Handy–Bessis bounds for the potential 0.5/r³ − 1/r + r (three dimensions, ℓ = 1)

A particle in three dimensions has H = ½p² + V(r), with V = 0.5/r³ − 1/r + r and ħ = m = 1. Its angular momentum is ℓ = 1. Bound the lowest level of this sector, E₀.

Bounds, including derived ones, are rounded outwards (lower ones down, upper ones up). Widths and widening factors come from the printed numbers.

The reduced radial function u obeys −0.5u″ + Uu = Eu, with U = 0.5r⁻³ + r⁻² − r⁻¹ + r, and vanishes at the origin faster than any power. The lowest state has no node, so μₜ = ∫rᵗu dr are the moments of a positive measure. For a test function h, (H − E)h = R with
  R = −0.5h″ + (r − r⁻¹ + r⁻² + 0.5r⁻³ − E)h.
At E = E₀, ∫Ru dr = 0. Taking h = rᵗ for any integer t gives
  μₜ₊₁ − Eμₜ − μₜ₋₁ − 0.5(t + 1)(t − 2)μₜ₋₂ + 0.5μₜ₋₃ = 0
With μ₀ = 1, in terms of E, μ₁, μ₋₁ and μ₂,
  μ₋₃ = −4 + 2E − 2μ₁ − 4Eμ₁ + 6μ₋₁ + 4μ₂
  μ₋₄ = 2 + 4Eμ₁ − 4μ₋₁ + 2Eμ₋₁ − 4μ₂
  μ₋₂ = 2 + 2Eμ₁ − 2μ₋₁ − 2μ₂
  μ₋₅ = 8E − 4μ₁ + 8Eμ₁ + 4E²μ₁ − 6μ₋₁ + 4Eμ₋₁ − 8μ₂ − 4Eμ₂

Their Hankel matrix must be positive, also when weighted by r. Where that fails, some h has R > 0, which the integral above forbids at E₀. At E = 1.9,
  h = r³ − 8r² + 19r − 10.2 + 3r⁻¹ − 0.3r⁻² + 0.02r⁻³
  h″ = 6r − 16 + 6r⁻³ − 1.8r⁻⁴ + 0.24r⁻⁵
  R = r⁴ − 9.9r³ + 33.2r² − 40.3r + 3.88 + 19.2r⁻¹ − 3.11r⁻² − 4.838r⁻³ + 2.08r⁻⁴ − 0.25r⁻⁵ + 0.01r⁻⁶
R is positive for r > 0, with minimum 0.065 at r ≈ 1.37. As h > 0 too, the local energy E + R/h exceeds E, and E₀ > 1.9 (Barta).
At E = 3.4,
  h = r⁴ − 20r³ + 137r² − 350r + 265 − 77r⁻¹ + 12r⁻² − 0.7r⁻³ + 0.02r⁻⁴
  h″ = 12r² − 120r + 274 − 154r⁻³ + 72r⁻⁴ − 8.4r⁻⁵ + 0.4r⁻⁶
  R = r⁵ − 23.4r⁴ + 204r³ − 800.8r² + 1358.5r − 638 − 272.7r⁻¹ + 125.5r⁻² + 122.9r⁻³ − 61.868r⁻⁴ + 9.48r⁻⁵ − 0.53r⁻⁶ + 0.01r⁻⁷
R is positive for r > 0, with minimum 1.6 at r ≈ 0.759. Here h changes sign at r ≈ 0.623 and 3.70. Kept only where h < 0, so that hR < 0, the test function is a trial state of energy below E, so E₀ < 3.4.
The table has the best bounds found as more moments are used, each with an exactly checked h. Diagonalization guides the search for E. The interval's width is relative to the first excitation energy in this sector, E₁ − E₀ ≈ 1.32.

moments | matrix size | E₀ | width | seconds
r⁻³ to r | 3 | ≥ 1.34 | — | 0.02
r⁻⁴ to r² | 4 | ≥ 1.34 | — | 0.02
r⁻⁵ to r³ | 5 | ≥ 1.48 | — | 0.03
r⁻⁶ to r⁴ | 6 | ≥ 1.97 | — | 0.03
r⁻⁷ to r⁵ | 7 | [1.97, 3.04] | 0.81 | 0.04
r⁻⁸ to r⁶ | 8 | [2.02, 2.57] | 0.42 | 0.05
r⁻⁹ to r⁷ | 9 | [2.19, 2.54] | 0.27 | 0.06
r⁻¹¹ to r⁹ | 11 | [2.221, 2.277] | 0.042 | 0.08
r⁻¹³ to r¹¹ | 13 | [2.237, 2.2506] | 0.010 | 0.1
r⁻¹⁵ to r¹³ | 15 | [2.2470, 2.2494] | 0.0018 | 0.2
r⁻¹⁷ to r¹⁵ | 17 | [2.24799, 2.24847] | 3.6×10⁻⁴ | 0.3
r⁻²¹ to r¹⁹ | 21 | [2.248060, 2.2480814] | 1.6×10⁻⁵ | 0.5

With moments from r⁻¹¹ to r⁹: leaving out the matrix weighted by r widens the interval to [2.14, 2.278], by a factor of 2.5.

E₀ is concave in the coefficient of r in V, with slope ⟨r⟩. The same method gives E₀ ≥ 2.140529 at 0.94 and E₀ ≥ 2.353841 at 1.06. The chords to E₀ ≤ 2.2480814 at 1 put ⟨r⟩ in [1.762, 1.793], and diagonalization gives 1.777.

Let E* be the lowest level for ℓ = 2. With test functions h,
  R = −0.5h″ + (r − r⁻¹ + 3r⁻² + 0.5r⁻³ − E)h
  μₜ₊₁ − Eμₜ − μₜ₋₁ − 0.5(t + 2)(t − 3)μₜ₋₂ + 0.5μₜ₋₃ = 0
  μ₋₃ = −12 + 2E − 2μ₁ − 12Eμ₁ + 38μ₋₁ + 12μ₂
  μ₋₄ = 50 − 8E + 8μ₁ + 52Eμ₁ − 164μ₋₁ + 2Eμ₋₁ − 52μ₂
  μ₋₂ = 2 + 2Eμ₁ − 6μ₋₁ − 2μ₂
At E = 2.6,
  h = r³ − 10r² + 31r − 28 + 13r⁻¹ − 2r⁻² + 0.3r⁻³
  h″ = 6r − 20 + 26r⁻³ − 12r⁻⁴ + 3.6r⁻⁵
  R = r⁴ − 12.6r³ + 56r² − 98.6r + 35.3 + 80.2r⁻¹ − 76r⁻² + 13.22r⁻³ + 6.2r⁻⁴ − 1.9r⁻⁵ + 0.15r⁻⁶
R is positive for r > 0, with minimum 0.13 at r ≈ 1.77. Also h > 0, so E* > 2.6.
Moments from r⁻²¹ to r¹⁹ put E* in [2.962039, 2.962064], and E* − E₀ in [0.7139576, 0.7140040].